Quenched free energy of dimers bound cooperatively to a disordered chain

Dimers cover pairs of neighbouring sites of an infinite chain without overlapping. A step adds a site, with weight v if it is empty or u if a dimer starts there, times x if that dimer touches the one before. Steps are independently of type A with v = 2 or B with v = 4, equally likely, and x = 3 and u = 2 throughout. Bound γ = lim ⟨ln Z⟩/N = −βf per step.

Bounds are rounded outwards (lower ones down, upper ones up), and the gaps between them come from the printed numbers.

The state is the last site: empty, a dimer's start or its end. From the old state (row) to the new (column), the transfer matrices are A = [2 2 0; 0 0 1; 2 6 0] and B = [4 2 0; 0 0 1; 4 6 0].

By Jensen, averaging Z itself bounds γ from above: (1/2)A + (1/2)B = [3 2 0; 0 0 1; 3 6 0] has the characteristic polynomial λ³ − 3λ² − 6λ + 12 and top eigenvalue 3.7466, so γ ≤ 1.3209. Multiplying each type's matrix by some c > 0 only adds ⟨ln c⟩ to γ, but can improve this annealed bound (Morita). Annealing shifts the types' frequencies to 0.402 and 0.598, and c = (3, 2) counters that. It gives [14 10 0; 0 0 5; 14 30 0]/2, with eigenvalue 9.0063, and subtracting (1/2) ln 3 + (1/2) ln 2 leaves γ ≤ 1.3021. Such weights on runs of 2, 3 and 4 steps give 1.301859, 1.301853 and 1.3018491. From below, ln Z is convex in the entries' logarithms, so each entry may be replaced by its geometric mean: [2.8284 2 0; 0 0 1; 2.8284 6 0] has eigenvalue 3.6226, and γ ≥ 1.2871.

End the product of matrices with the column e = (3, 1, 4), which doesn't change γ. A step M after the k steps W multiplies Z by a weighted mean of the ratios of WMe's components to We's, whatever came earlier. So the mean logarithms of the least and greatest ratio bound γ.
k = 0: Ae = (8, 4, 12): 8/3 to 4; Be = (14, 4, 18): 4 to 14/3. So (1/2) ln(8/3) + (1/2) ln 4 ≤ γ ≤ (1/2) ln 4 + (1/2) ln(14/3), or 1.183 ≤ γ ≤ 1.464.
k = 1: AAe = (24, 12, 40): 3 to 10/3; ABe = (36, 18, 52): 13/3 to 9/2; BAe = (40, 12, 56): 20/7 to 28/9; BBe = (64, 18, 80): 40/9 to 32/7. So (1/4) ln 3 + (1/4) ln(13/3) + (1/4) ln(20/7) + (1/4) ln(40/9) ≤ γ ≤ (1/4) ln(10/3) + (1/4) ln(9/2) + (1/4) ln(28/9) + (1/4) ln(32/7), or 1.276 ≤ γ ≤ 1.341.
k = 2: AAAe = (72, 40, 120): 3 to 10/3; AABe = (108, 52, 180): 13/3 to 9/2; ABAe = (104, 56, 152): 26/9 to 28/9; ABBe = (164, 80, 236): 40/9 to 41/9; BAAe = (120, 40, 168): 3 to 10/3; BABe = (180, 52, 252): 13/3 to 9/2; BBAe = (184, 56, 232): 23/8 to 28/9; BBBe = (292, 80, 364): 40/9 to 73/16. So 1.278 ≤ γ ≤ 1.341.
k = 3: AAAAe = (224, 120, 384): 3 to 16/5; AAABe = (320, 180, 528): 22/5 to 9/2; AABAe = (320, 152, 544): 38/13 to 136/45; AABBe = (488, 236, 808): 202/45 to 59/13; ABAAe = (320, 168, 480): 3 to 60/19; ABABe = (464, 252, 672): 84/19 to 9/2; ABBAe = (480, 232, 704): 29/10 to 176/59; ABBBe = (744, 364, 1064): 266/59 to 91/20; BAAAe = (368, 120, 528): 3 to 22/7; BAABe = (536, 180, 744): 31/7 to 9/2; BABAe = (528, 152, 752): 38/13 to 188/63; BABBe = (816, 236, 1136): 284/63 to 59/13; BBAAe = (560, 168, 720): 3 to 90/29; BBABe = (824, 252, 1032): 129/29 to 9/2; BBBAe = (848, 232, 1072): 29/10 to 268/91; BBBBe = (1328, 364, 1648): 412/91 to 91/20. So 1.290 ≤ γ ≤ 1.315.

Gaps are relative to the plain annealed bound's excess over the last row's midpoint, 0.0191.
k | sequences | γ ≥ | γ ≤ | gap | time
3 | 16 | 1.290 | 1.315 | 131% | <0.01 s
4 | 32 | 1.294 | 1.314 | 105% | <0.01 s
5 | 64 | 1.296 | 1.307 | 58% | <0.01 s
6 | 128 | 1.2989 | 1.3058 | 36% | <0.01 s
7 | 256 | 1.2996 | 1.3037 | 21% | <0.01 s
8 | 512 | 1.3007 | 1.3033 | 14% | <0.01 s
10 | 2,048 | 1.30143 | 1.30238 | 5.0% | 0.01 s
12 | 8,192 | 1.30169 | 1.30205 | 1.9% | 0.06 s
14 | 32,768 | 1.30179 | 1.30193 | 0.73% | 0.2 s
16 | 131,072 | 1.301826 | 1.301877 | 0.27% | 0.8 s
18 | 524,288 | 1.301840 | 1.301860 | 0.10% | 3 s

The periodic chain AB = [8 4 2; 4 6 0; 8 4 6] grows at 1.2872 per step, below γ. Long pure stretches, with eigenvalues 3.1028 and 4.5456, give 1.3232, above γ.